A lower bound worked in full for cyclic P₃ with P1–P2 at 3.2 Å, (3e, 3o)

The model geometry is C2v, with these bond lengths in Å: P1–P2 2.25; P1–P3, P2–P3 2.08. From there P1–P2 is set to 3.2 Å, with the other exactly given coordinates fixed. H is the Coulomb Hamiltonian of 3 electrons in the 3 natural orbitals of a ²A₂ CASSCF/def2-SVP solution, with 21 inner orbitals (10 a₁, 1 a₂, 3 b₁, 7 b₂) kept full.

Orbitals (C2v labels; main atomic weights):
1 (a₁): mixed; P1/P2 3p 96%
2 (a₂): π*(P1–P2); P1/P2 3p 99%
3 (b₂): σ*(P1–P2); P1/P2 3p 100%

With E_pq = Σ_σ a†_pσ a_qσ, and leaving out the constant energy of the nuclei and inner orbitals, H = Σ h_pq E_pq + ½ Σ (pq|rs)(E_pq E_rs − δ_qr E_ps). The integrals below, rounded to whole millihartrees (mEh), define this finite model, whose lower bounds say nothing about the continuum. Those not related to them by permutation symmetry are zero.
h₁₁ = −832, h₂₂ = −834, h₃₃ = −777
(11|11) = 289, (22|22) = 288, (33|33) = 303, (11|22) = 264, (11|33) = 292, (22|33) = 270
(12|12) = 11, (13|13) = 118, (23|23) = 13

Enclose its lowest doublet energy E by a trial state and a certificate short enough to check.

Energy bounds are rounded outwards (lower ones down, upper ones up), and floors on eigenvalues are rounded down. Gaps come from the printed energies.

The determinant Φ with occupations |210⟩ has E₀ = 2h₁₁ + h₂₂ + (11|11) + 2(11|22) − (12|12) = −1692. These orthogonal functions have its spin:
E₃₁²Φ/2, with coupling to Φ (13|13) = 118, lies −2h₁₁ + 2h₃₃ − (11|11) + (33|33) − 2(11|22) + 2(22|33) + (12|12) − (23|23) = 134 above it
On Φ and these, H − E₀ has the lower triangle [0; 118, 134]. The coefficients 1, −0.58 give E ≤ −1692 − 91.8024/1.3364 ≤ −1760.69. Full CI, which is numerically exact, gives E ≤ −1760.694, so the correlation energy E₀ − E is 68.694 mEh.

On 3 electrons, H is a sum over pairs of K = (h + h′)/2 + v, where h and h′ act on the pair's two electrons and v is their repulsion. A doublet has on average 1.5 singlet and 1.5 triplet pairs. Each costs at least K's lowest eigenvalue for its spin (the D condition). The normalized pair 11 has 2×(−832)/2 + 289 = −543.0, and 12 has (−832 − 834)/2 + 264 ± 11. Here are K's blocks, as rounded lower triangles, each with a floor on its eigenvalues that was proved by exact elimination.
Singlet 11, 22, 33: [−543.0; 11.0, −546.0; 118.0, 13.0, −474.0] ≥ −631.5
Singlet 12: −558.0
Singlet 13: −394.5
Singlet 23: −522.5
Triplet 12: −580.0
Triplet 13: −630.5
Triplet 23: −548.5
So E ≥ −1.5×631.5 − 1.5×630.5 = −1893.0, a gap of 193% of the correlation energy.

Holes give the Q condition. The full shell has the Fock elements F₁₁ = −832 + 289 + 2×264 − 11 + 2×292 − 118 = 440, F₂₂ = −834 + 288 + 2×264 − 11 + 2×270 − 13 = 498 and F₃₃ = −777 + 303 + 2×292 − 118 + 2×270 − 13 = 519, and the energy tr(h + F) = −986. Its 3 holes have −F for h and the same repulsion, and form 1.5 singlet and 1.5 triplet pairs.
Singlet 11, 22, 33: [−151.0; 11.0, −210.0; 118.0, 13.0, −216.0] ≥ −306.1
Singlet 12: −194.0
Singlet 13: −69.5
Singlet 23: −225.5
Triplet 12: −216.0
Triplet 13: −305.5
Triplet 23: −251.5
So E ≥ −986 − 1.5×306.1 − 1.5×305.5 = −1903.4, a gap of 208%.

Subtracting squares first does better. Let γ_pq = ⟨E_pq⟩ and Γ_pq,rs = Σ_στ ⟨a†_pσ a†_qτ a_sτ a_rσ⟩ = Γ_qp,sr = Γ_rs,pq in a real state, so that ⟨H⟩ = Σ h_pq γ_pq + ½ Σ (pr|qs) Γ_pq,rs. ‖B‖² is ⟨B†B⟩ summed over any spin components, and σ_pq = a†_p σ a_q with Pauli's matrices.
s₁ = ‖E₁₃ + 0.57E₃₁‖² = 0.3249γ₁₁ + γ₃₃ + 1.3249Γ₁₃,₃₁ + 1.14Γ₁₁,₃₃
s₂ = ‖σ₁₁ + 0.4σ₃₃ + 0.01σ₂₂‖² = 3γ₁₁ + 0.0003γ₂₂ + 0.48γ₃₃ − 3Γ₁₁,₁₁ − 0.02Γ₁₂,₁₂ − 0.04Γ₁₂,₂₁ − 0.8Γ₁₃,₁₃ − 1.6Γ₁₃,₃₁ − 0.0003Γ₂₂,₂₂ − 0.008Γ₂₃,₂₃ − 0.016Γ₂₃,₃₂ − 0.48Γ₃₃,₃₃
s₃ = ‖σ₃₃ − 0.4σ₁₁ − 0.04σ₂₂‖² = 0.48γ₁₁ + 0.0048γ₂₂ + 3γ₃₃ − 0.48Γ₁₁,₁₁ − 0.032Γ₁₂,₁₂ − 0.064Γ₁₂,₂₁ + 0.8Γ₁₃,₁₃ + 1.6Γ₁₃,₃₁ − 0.0048Γ₂₂,₂₂ + 0.08Γ₂₃,₂₃ + 0.16Γ₂₃,₃₂ − 3Γ₃₃,₃₃

In ⟨H⟩ − 73s₁ − 2.9s₂ − 9s₃, these coefficients change:
γ₁₁: −832 − 0.3249×73 − 3×2.9 − 0.48×9 ≈ −868.74
γ₂₂: −834 − 0.0003×2.9 − 0.0048×9 ≈ −834.04
γ₃₃: −777 − 73 − 0.48×2.9 − 3×9 ≈ −878.39
Γ₁₁,₁₁: 144.5 + 3×2.9 + 0.48×9 = 157.52
Γ₁₂,₁₂: 264 + 0.02×2.9 + 0.032×9 ≈ 264.35
Γ₁₂,₂₁: 11 + 0.04×2.9 + 0.064×9 ≈ 11.69
Γ₁₃,₁₃: 292 + 0.8×2.9 − 0.8×9 = 287.12
Γ₁₃,₃₁: 118 − 1.3249×73 + 1.6×2.9 − 1.6×9 ≈ 11.52
Γ₂₂,₂₂: 144 + 0.0003×2.9 + 0.0048×9 ≈ 144.04
Γ₂₃,₂₃: 270 + 0.008×2.9 − 0.08×9 ≈ 269.3
Γ₂₃,₃₂: 13 + 0.016×2.9 − 0.16×9 ≈ 11.61
Γ₃₃,₃₃: 151.5 + 0.48×2.9 + 3×9 ≈ 179.89
Γ₁₁,₃₃: 118 − 1.14×73 = 34.78
Sharing each, unrounded, among its equal moments gives new integrals, and a new K.
Singlet 11, 22, 33: [−553.70; 11.00, −545.96; 34.78, 13.00, −518.61] ≥ −575.37
Singlet 12: at least −575.36
Singlet 13: at least −574.93
Singlet 23: at least −575.31
Triplet 12: at least −598.74
Triplet 13: at least −597.97
Triplet 23: at least −598.53
So E ≥ −1.5×575.37 − 1.5×598.74 ≥ −1761.17, a gap of 0.69%, and with the short trial state −1761.17 ≤ E ≤ −1760.69.

What each square buys, with the weights optimized afresh each time:
square | E ≥ with those up to it | E ≥ with all but it
s₁ | −1766.3 | −1879.4
s₂ | −1765.1 | −1766.3
s₃ | −1761.2 | −1765.1

A semidefinite program over all squares of aa, a†a† and a†a (DQG) certifies −1760.715 (a gap of 0.031%, in 0.03 s). Adding T1 and T2′, the sums of two squares of cubic operators whose three-electron terms cancel, gives −1760.695 (exact but for rounding).